Ground-state bootstrap of coupled anharmonic modes

On the whole of ℝ², with ħ = 1, H = ½(p_x² + p_y²) + V and
  V = −0.5x² + 0.5x⁴ + 0.5y² + 0.5y⁴ − x + x²y².
Bound the ground energy E₀ on both sides.

Bounds, including derived ones, are rounded outwards (lower ones down, upper ones up). Widths, growth factors and percentages come from the printed numbers, and keep two significant digits.

The ground state is invariant under y → −y. The partial derivatives of V are
  V_x = 2x³ + 2xy² − x − 1
  V_y = 2x²y + 2y³ + y
Stationarity, ⟨[H, O]⟩ = 0, gives
  O = xp_x: ⟨p_x²⟩ = 2⟨x⁴⟩ + 2⟨x²y²⟩ − ⟨x²⟩ − ⟨x⟩
  O = yp_y: ⟨p_y²⟩ = 2⟨x²y²⟩ + 2⟨y⁴⟩ + ⟨y²⟩
  O = p_x: 2⟨x³⟩ + 2⟨xy²⟩ − ⟨x⟩ − 1 = 0
So E₀ = ⟨ε⟩, with ε = 1.5x⁴ + 3x²y² + 1.5y⁴ − x² + y² − 1.5x.

Every state has ⟨O†O⟩ ≥ 0, and the ground state also has ⟨O†[H, O]⟩ ≥ 0, as O cannot lower its energy. For O = ∂_x + W, with a polynomial W, these are ⟨P⟩ ≥ 0 and ⟨N⟩ ≥ 0, where
  P = xV_x + W² − W_x, N = ½V_xx − 2WV_x + 0.5|∇W|², and likewise in the other variables.

From below:
  O = ∂_x − 0.87 + 0.64x + 0.69x² + 0.68y²: P₁ = 2.4761x⁴ + 2.9384x²y² + 0.4624y⁴ + 0.8832x³ + 0.8704xy² − 1.791x² − 1.1832y² − 3.4936x + 0.1169
  O = ∂_y + 1.7y: P₂ = 2x²y² + 2y⁴ + 3.89y² − 1.7
  ε − 0.5P₁ − 0.5P₂ = 0.26195x⁴ + 0.5308x²y² + 0.2688y⁴ − 0.4416x³ − 0.4352xy² − 0.1045x² − 0.3534y² + 0.2468x + 0.79155
This equals 0.66 + 0.013x²y² + vᵀGv, where the positive pivots of G's Gaussian elimination show that it is a sum of squares:
  v = (y², x², x, 1), G = [0.2688, 0.2589, −0.2176, −0.1767; 0.2589, 0.26195, −0.2208, −0.17; −0.2176, −0.2208, 0.2355, 0.1234; −0.1767, −0.17, 0.1234, 0.13155], pivots ≈ 0.27, 0.013, 0.049, 0.0077
Hence E₀ ≥ 0.66.

From above:
  O = ∂_x + 2.1x − 0.2y²: N₃ = 0.8x³y² + 0.8xy⁴ − 8.4x⁴ − 8.4x²y² − 0.4xy² + 7.2x² + 0.68y² + 4.2x + 1.705
  O = ∂_y + 2y + 0.2xy: N₄ = −0.8x³y² − 0.8xy⁴ − 8x²y² − 8y⁴ − 0.4xy² + 1.02x² − 0.98y² + 0.4x + 2.5
  −ε − 0.24N₃ − 0.24N₄ − 0.32V_x = 0.516x⁴ + 0.936x²y² + 0.42y⁴ − 0.64x³ − 0.448xy² − 0.9728x² − 0.928y² + 0.716x − 0.6892
This equals −1.38 + 0.16x²y² + vᵀGv:
  v = (y², x², x, 1), G = [0.42, 0.388, −0.224, −0.464; 0.388, 0.516, −0.32, −0.59; −0.224, −0.32, 0.2072, 0.358; −0.464, −0.59, 0.358, 0.6908], pivots ≈ 0.42, 0.16, 0.0066, 0.0088
Hence E₀ ≤ 1.38.

Give weight 1 to x and y and weight 2 to each momentum. Both conditions, for all O up to a total weight, and stationarity, for products of two such O, form a semidefinite program in the moments. Its least and greatest ⟨H⟩ bound E₀, and its duals are checked exactly. The width between the bounds is relative to the zero-point energy, E₀ − min V ≈ 1.84.

constraints | free moments | lower | upper | width | seconds
⟨V⟩ with position moments only | 8 | −1.0001 | none | — | 0.02
weight 2, without ⟨O†[H, O]⟩ ≥ 0 | 7 | 0.69 | none | — | 0.03
weight 2 (8 operators) | 9 | 0.69 | 1.29 | 0.33 | 0.04
weight 3 (16 operators) | 19 | 0.8394 | 0.863 | 0.013 | 0.07
weight 4 (30 operators) | 29 | 0.844854 | 0.84518 | 1.8×10⁻⁴ | 0.2
weight 5 (50 operators) | 47 | 0.84487050 | 0.84487062 | 6.5×10⁻⁸ | 0.6

Trial states give E₀ ≤ 0.8529 (Hartree product) and E₀ ≤ 0.84487053 (44 oscillator states a variable). The bootstrap's upper bound passes the first at weight 4.

With constraints left out at weight 4, each bound's distance from the opposite end of the best interval, [0.84487050, 0.84487053], grows by the factor in brackets:

restriction | lower | upper
momenta appear in no product | 0.832 (×780) | 1.27 (×1400)
no product of two momenta | 0.84474 (×7.9) | 0.84566 (×2.6)
no O above weight 2 mixes variables | 0.8404 (×270) | 0.859 (×46)
⟨O†[H, O]⟩ ≥ 0 only to weight 3, stationarity kept | 0.8423 (×160) | 0.863 (×59)
no O of weight 4 acts on x | 0.8404 (×270) | 0.860 (×49)

The same constraints bound other means. The further columns are uncertified.

mean of | certified at weight 4 | a loose optimum at weight 2, without ⟨O†[H, O]⟩ ≥ 0 | Hartree product state
x | [0.55291, 0.55343] | 0.41 | 0.55
x² | [0.62417, 0.62458] | 0.58 | 0.62
y² | [0.26377, 0.26384] | 0.30 | 0.26
x²y² | [0.14911, 0.14929] | 0.12 | 0.16
x⁴ | [0.85883, 0.85965] | 0.68 | 0.84
p_x² | [0.83890, 0.83981] | 0.60 | 0.84

The covariance of x² and y² is in [−0.01568, −0.01534], so they are anticorrelated. The variance of y is at least 0.263, so the dipole sum rule makes its polarizability at least 4 × 0.263² ≥ 0.276. A Gaussian with variances 0.29 and 0.26, centred at (0.54, 0), gives E₀ ≤ 0.8860, above the best upper bound by 2.2% of the zero-point energy.